Adsorbed layer on the checkerboard lattice, with V₁, V₂, V₃, W₁ and W₂

The infinite checkerboard lattice consists of the integer points (x, y) with x + y odd, with metric R² = x² + y². Only symmetries that also keep the grid of points with x and y both even count. Each site has an occupation n = 0 or 1, and H = Σ V nᵢnⱼ + Σ W nᵢnⱼnₖ, counting each pair once, with couplings labelled by symmetry class. The particles model adatoms on the bridge sites of an fcc(100) face, ignoring any lower symmetry of the substrate. W₁ acts on every image of the right triangle (−1,0), (1,0), (0,1) (2 per site). W₂ acts on every image of the right triangle (1,0), (0,1), (2,1) (2 per site).

class | R² | example | pairs per site
1 | 2 | (1,0) to (0,1) | 2
2 | 4 | (−1,0) to (1,0) | 1
3 | 8 | (−1,0) to (1,2) | 2

Bound the least energy per site E₀ at each coverage θ from 0 to 1, for (V₁, V₂, V₃, W₁, W₂) = (5, 1, 1, −1, 1), (5, −3, 2, 1, −1), (10, −4, 1, 2, 1), (8, −2, 3, 2, 1) and (8, 2, 2, 1, 3).

With spatial averages θ = ⟨n⟩, P = ⟨nᵢnⱼ⟩ and T = ⟨nᵢnⱼnₖ⟩, the energy per site is E = 2V₁P₁ + V₂P₂ + 2V₃P₃ + 2W₁T₁ + 2W₂T₂. An inequality that holds in every state of a small cluster can be averaged over all the cluster's symmetry images. That makes it a linear constraint on these moments in any configuration, periodic or not. Below, a, b, c, … are the values on a cluster's sites, in order, and brackets give the classes of their pairs. Coexisting domains of two structures attain the chord between their points (θ, E). Kanamori's method proves a chord to be E₀ by writing E minus the chord as a sum of nonnegative terms.

For (5, 1, 1, −1, 1), E = 10P₁ + P₂ + 2P₃ − 2T₁ + 2T₂. A search of periodic cells suggests these structures, with moments (θ, P₁, P₂, P₃, T₁, T₂):
I: the empty lattice; (0, 0, 0, 0, 0, 0); E = 0
II: particles only where y ≡ 1 mod 4 (4-site cell); (1/4, 0, 0, 0, 0, 0); E = 0
III: particles only where y ≡ 0 mod 3 (6-site cell); (1/3, 0, 1/6, 0, 0, 0); E = 1/6
IV: particles only where x ≡ 0 mod 2 (2-site cell); (1/2, 0, 1/2, 1/2, 0, 0); E = 3/2
V: vacancies only where y ≡ 0 mod 3 (6-site cell); (2/3, 1/3, 1/2, 1/3, 1/6, 1/6); E = 9/2
VI: vacancies only where y ≡ 0 mod 4 (4-site cell); (3/4, 1/2, 3/4, 1/2, 1/2, 1/4); E = 25/4
VII: the full lattice; (1, 1, 1, 1, 1, 1); E = 13

On the right triangle a (−1,0), b (1,0), c (0,1) [ac, bc in class 1; abc in T₁], ⟨ac(1−b) + bc(1−a)⟩ = 2P₁ − 2T₁, so L₁ = P₁ − T₁ ≥ 0.
Chord I–II is exact, as E = 2L₁ + 8P₁ + P₂ + 2P₃ + 2T₂ ≥ 0.
On the square a (0,−1), b (−1,0), c (1,0), d (0,1) [ab, ac, bd, cd in class 1; ad, bc in 2], the integer N = a+b+c+d has ⟨N⟩ = 4θ and ⟨N²⟩ = 4θ + 8P₁ + 4P₂, so (N−1)(N−2) ≥ 0 gives L₂ = 1 − 4θ + 4P₁ + 2P₂ ≥ 0.
Chord II–III is exact, as E − (2θ − 1/2) = 2L₁ + (1/2)L₂ + 6P₁ + 2P₃ + 2T₂ ≥ 0.
On (0,−1), (1,0), (2,1) [ab, bc in 1; ac in 3], (a+b+c−1)(a+b+c−2) ≥ 0 gives L₃ = 1 − 3θ + 2P₁ + P₃ ≥ 0.
Chord III–IV is exact, as E − (8θ − 5/2) = 2L₁ + (1/2)L₂ + 2L₃ + 2P₁ + 2T₂ ≥ 0.
On (1,0), (0,1) [in class 1], L₄ = ⟨(1−a)(1−b)⟩ = 1 − 2θ + P₁ ≥ 0.
On (−1,0), (1,0), (0,1) [ac, bc in 1; ab in 2; abc in T₁], L₅ = ⟨(1−a)(1−b)(1−c)⟩ = 1 − 3θ + 2P₁ + P₂ − T₁ ≥ 0.
On a (−1,0), b (1,0), c (0,1), d (1,2) [ac, bc, cd in 1; ad in 3; abc in T₁; bcd in T₂], L₆ = ⟨acd(1−b) + (1−a)(1−c)(1−d) + bc(1−a)(1−d)⟩ = 1 − 3θ + 3P₁ + P₃ − T₁ − T₂ ≥ 0.
On the square a (1,0), b (0,1), c (2,1), d (1,2), add these lines, whose means follow the arrows:
  −(a + b + c + d) → −4θ
  abc + abd + acd + bcd → 4T₂
Over 2⁴ states the least sum is −2, so L₇ = 1 − 2θ + 2T₂ ≥ 0.
Chord IV–V is exact, as E − (18θ − 15/2) = L₃ + 3L₄ + L₅ + L₆ + (3/2)L₇ ≥ 0.
On (−1,0), (1,2) [in class 3], L₈ = ⟨(1−a)(1−b)⟩ = 1 − 2θ + P₃ ≥ 0.
Chord V–VI is exact, as E − (21θ − 19/2) = 5L₄ + L₅ + L₆ + (3/2)L₇ + L₈ ≥ 0.
On (1,0), (0,1), (2,1) [ab, ac in class 1; abc in T₂], L₉ = ⟨a(1−b)(1−c)⟩ = θ − 2P₁ + T₂ ≥ 0.
Chord VI–VII is exact, as E − (27θ − 14) = L₁ + 11L₄ + L₅ + 2L₈ + 2L₉ ≥ 0.

So at chemical potential μ the ground state has θ = 1/4 for 0 < μ < 2, θ = 1/3 for 2 < μ < 8, θ = 1/2 for 8 < μ < 18, θ = 2/3 for 18 < μ < 21 and θ = 3/4 for 21 < μ < 27. A linear program at fixed θ also bounds E₀, starting from the range that the one-site moment leaves each term alone (Fréchet's inequalities). The table gives its bound at the θ of II, III, IV, V and VI as larger clusters are admitted, and the worst gap there, relative to the 7/4 by which IV beats a random arrangement with the same θ, which has E = 13/4.

θ | 1/4 | 1/3 | 1/2 | 2/3 | 3/4 | gap
each term alone (Fréchet) | −1/2 | −2/3 | −1 | 3 | 11/2 | 143%
plus L on ≤ 3 sites | 0 | 0 | 3/2 | 4 | 25/4 | 29%
plus L on ≤ 4 sites | 0 | 1/6 | 3/2 | 9/2 | 25/4 | 0

For (5, −3, 2, 1, −1), E = 10P₁ − 3P₂ + 4P₃ + 2T₁ − 2T₂. The candidates are:
I: θ = 0, E = 0
VIII: particles only where y ≡ 0 mod 4 (4-site cell); (1/4, 0, 1/4, 0, 0, 0); E = −3/4
III: θ = 1/3, E = −1/2
IV: θ = 1/2, E = 1/2
V: θ = 2/3, E = 19/6
IX: vacancies only where y ≡ 1 mod 4 (4-site cell); (3/4, 1/2, 1/2, 1/2, 1/4, 1/2); E = 5
VII: θ = 1, E = 11

On (−1,0), (1,0) [in class 2], L₁₀ = ⟨b(1−a)⟩ = θ − P₂ ≥ 0.
On the sites of L₉, ⟨ab(1−c) + ac(1−b)⟩ = 2P₁ − 2T₂, so L₁₁ = P₁ − T₂ ≥ 0.
Chord I–VIII is exact, as E + 3θ = 3L₁₀ + 2L₁₁ + 8P₁ + 4P₃ + 2T₁ ≥ 0.
On a (−1,0), b (1,0), c (−2,1), d (0,1), e (1,2) [ac, ad, bd, de in 1; ab in 2; be, cd in a further class 2′, with R² = 4; ae in 3; bc, ce in a further class 4, with R² = 10], N = 2a−b+c+d+e has ⟨N⟩ = 4θ and ⟨N²⟩ = 8θ + 8P₁ − 4P₂ + 4P₃, so (N−1)(N−2) ≥ 0 gives L₁₂ = 1 − 2θ + 4P₁ − 2P₂ + 2P₃ ≥ 0.
Chord VIII–III is exact, as E − (3θ − 3/2) = 2L₁₁ + (3/2)L₁₂ + 2P₁ + P₃ + 2T₁ ≥ 0.
Chord III–IV is exact, as E − (6θ − 5/2) = L₃ + 2L₁₁ + (3/2)L₁₂ + 2T₁ ≥ 0.
On the sites of L₅, ⟨a(1−b)(1−c) + b(1−a)(1−c)⟩ = 2θ − 2P₁ − 2P₂ + 2T₁, so L₁₃ = θ − P₁ − P₂ + T₁ ≥ 0.
On the sites of L₂, N = a+b+c+d has ⟨N⟩ = 4θ and ⟨N²⟩ = 4θ + 8P₁ + 4P₂, so (N−2)(N−3) ≥ 0 gives L₁₄ = 3 − 8θ + 4P₁ + 2P₂ ≥ 0.
Chord IV–V is exact, as E − (16θ − 15/2) = 2L₃ + 2L₄ + 2L₆ + 4L₁₃ + (1/2)L₁₄ ≥ 0.
Chord V–IX is exact, as E − (22θ − 23/2) = 6L₄ + 2L₆ + 2L₈ + 4L₁₃ + (1/2)L₁₄ ≥ 0.
Chord IX–VII is exact, as E − (24θ − 13) = 9L₄ + L₆ + 3L₈ + L₁₁ + 3L₁₃ ≥ 0.
So θ = 1/4 for −3 < μ < 3, θ = 1/3 for 3 < μ < 6, θ = 1/2 for 6 < μ < 16, θ = 2/3 for 16 < μ < 22 and θ = 3/4 for 22 < μ < 24.

For (10, −4, 1, 2, 1), E = 20P₁ − 4P₂ + 2P₃ + 4T₁ + 2T₂. The candidates are:
I: θ = 0, E = 0
VIII: θ = 1/4, E = −1
IV: θ = 1/2, E = −1
V: θ = 2/3, E = 19/3
VI: θ = 3/4, E = 21/2
VII: θ = 1, E = 24

Chord I–VIII is exact, as E + 4θ = 4L₁₀ + 20P₁ + 2P₃ + 4T₁ + 2T₂ ≥ 0.
Chord VIII–IV is exact, as E + 1 = 2L₁₀ + L₁₂ + 16P₁ + 4T₁ + 2T₂ ≥ 0.
Chord IV–V is exact, as E − (44θ − 23) = 2L₃ + 20L₄ + L₇ + 4L₁₃ ≥ 0.
Chord V–VI is exact, as E − (50θ − 27) = 24L₄ + L₇ + 2L₈ + 4L₁₃ ≥ 0.
Chord VI–VII is exact, as E − (54θ − 30) = 28L₄ + 2L₈ + 2L₉ + 4L₁₃ ≥ 0.
So θ = 1/4 for −4 < μ < 0, θ = 1/2 for 0 < μ < 44, θ = 2/3 for 44 < μ < 50 and θ = 3/4 for 50 < μ < 54.

For (8, −2, 3, 2, 1), E = 16P₁ − 2P₂ + 6P₃ + 4T₁ + 2T₂. The candidates are:
I: θ = 0, E = 0
VIII: θ = 1/4, E = −1/2
III: θ = 1/3, E = −1/3
IV: θ = 1/2, E = 2
V: θ = 2/3, E = 22/3
X: vacancies only where 2x − y ≡ 0 mod 5 (10-site √5×√5 cell); (4/5, 3/5, 3/5, 3/5, 2/5, 2/5); E = 72/5
VII: θ = 1, E = 26

Chord I–VIII is exact, as E + 2θ = 2L₁₀ + 16P₁ + 6P₃ + 4T₁ + 2T₂ ≥ 0.
Chord VIII–III is exact, as E − (2θ − 1) = L₁₂ + 12P₁ + 4P₃ + 4T₁ + 2T₂ ≥ 0.
Chord III–IV is exact, as E − (14θ − 5) = 4L₃ + L₁₂ + 4P₁ + 4T₁ + 2T₂ ≥ 0.
Chord IV–V is exact, as E − (32θ − 14) = 6L₃ + 4L₄ + L₇ + 4L₁₃ + L₁₄ ≥ 0.
On the centred square a (0,−1), b (2,−1), c (1,0), d (0,1), e (2,1), add:
  c − (a + b + d + e) → −3θ
  −(ac + bc + cd + ce) → −4P₁
  ae + bd → 2P₃
  acd + bce → 2T₁
  abc + cde → 2T₂
Over 2⁵ states the least sum is −2, so L₁₅ = 2 − 3θ − 4P₁ + 2P₃ + 2T₁ + 2T₂ ≥ 0.
Chord V–X is exact, as E − (53θ − 28) = 22L₄ + 4L₈ + 2L₁₃ + L₁₅ ≥ 0.
On the sites of L₁₀, L₁₆ = ⟨(1−a)(1−b)⟩ = 1 − 2θ + P₂ ≥ 0.
Chord X–VII is exact, as E − (58θ − 32) = 24L₄ + 6L₈ + 2L₉ + 4L₁₃ + 2L₁₆ ≥ 0.
So θ = 1/4 for −2 < μ < 2, θ = 1/3 for 2 < μ < 14, θ = 1/2 for 14 < μ < 32, θ = 2/3 for 32 < μ < 53 and θ = 4/5 for 53 < μ < 58.

For (8, 2, 2, 1, 3), E = 16P₁ + 2P₂ + 4P₃ + 2T₁ + 6T₂. The candidates are:
I: θ = 0, E = 0
II: θ = 1/4, E = 0
III: θ = 1/3, E = 1/3
IV: θ = 1/2, E = 3
V: θ = 2/3, E = 9
XI: vacancies only where 3x + y ≡ 1 mod 8 (8-site cell); (3/4, 1/2, 1/2, 5/8, 1/4, 1/4); E = 27/2
X: θ = 4/5, E = 82/5
VII: θ = 1, E = 30

Chord I–II is exact, as E = 16P₁ + 2P₂ + 4P₃ + 2T₁ + 6T₂ ≥ 0.
Chord II–III is exact, as E − (4θ − 1) = L₂ + 12P₁ + 4P₃ + 2T₁ + 6T₂ ≥ 0.
Chord III–IV is exact, as E − (16θ − 5) = 2L₂ + 2L₃ + L₁₂ + 2T₁ + 6T₂ ≥ 0.
Chord IV–V is exact, as E − (36θ − 15) = 3L₃ + L₆ + (7/2)L₇ + 3L₁₃ + (5/2)L₁₄ ≥ 0.
Chord V–XI is exact, as E − (54θ − 27) = 20L₄ + 2L₅ + L₇ + 2L₁₅ ≥ 0.
Chord XI–X is exact, as E − (58θ − 30) = 24L₄ + 2L₅ + 2L₉ + 2L₁₅ ≥ 0.
Chord X–VII is exact, as E − (68θ − 38) = 30L₄ + 4L₈ + 6L₉ + 2L₁₃ + 4L₁₆ ≥ 0.
So θ = 1/4 for 0 < μ < 4, θ = 1/3 for 4 < μ < 16, θ = 1/2 for 16 < μ < 36, θ = 2/3 for 36 < μ < 54, θ = 3/4 for 54 < μ < 58 and θ = 4/5 for 58 < μ < 68.

The searches whose results were kept took 0.7 s.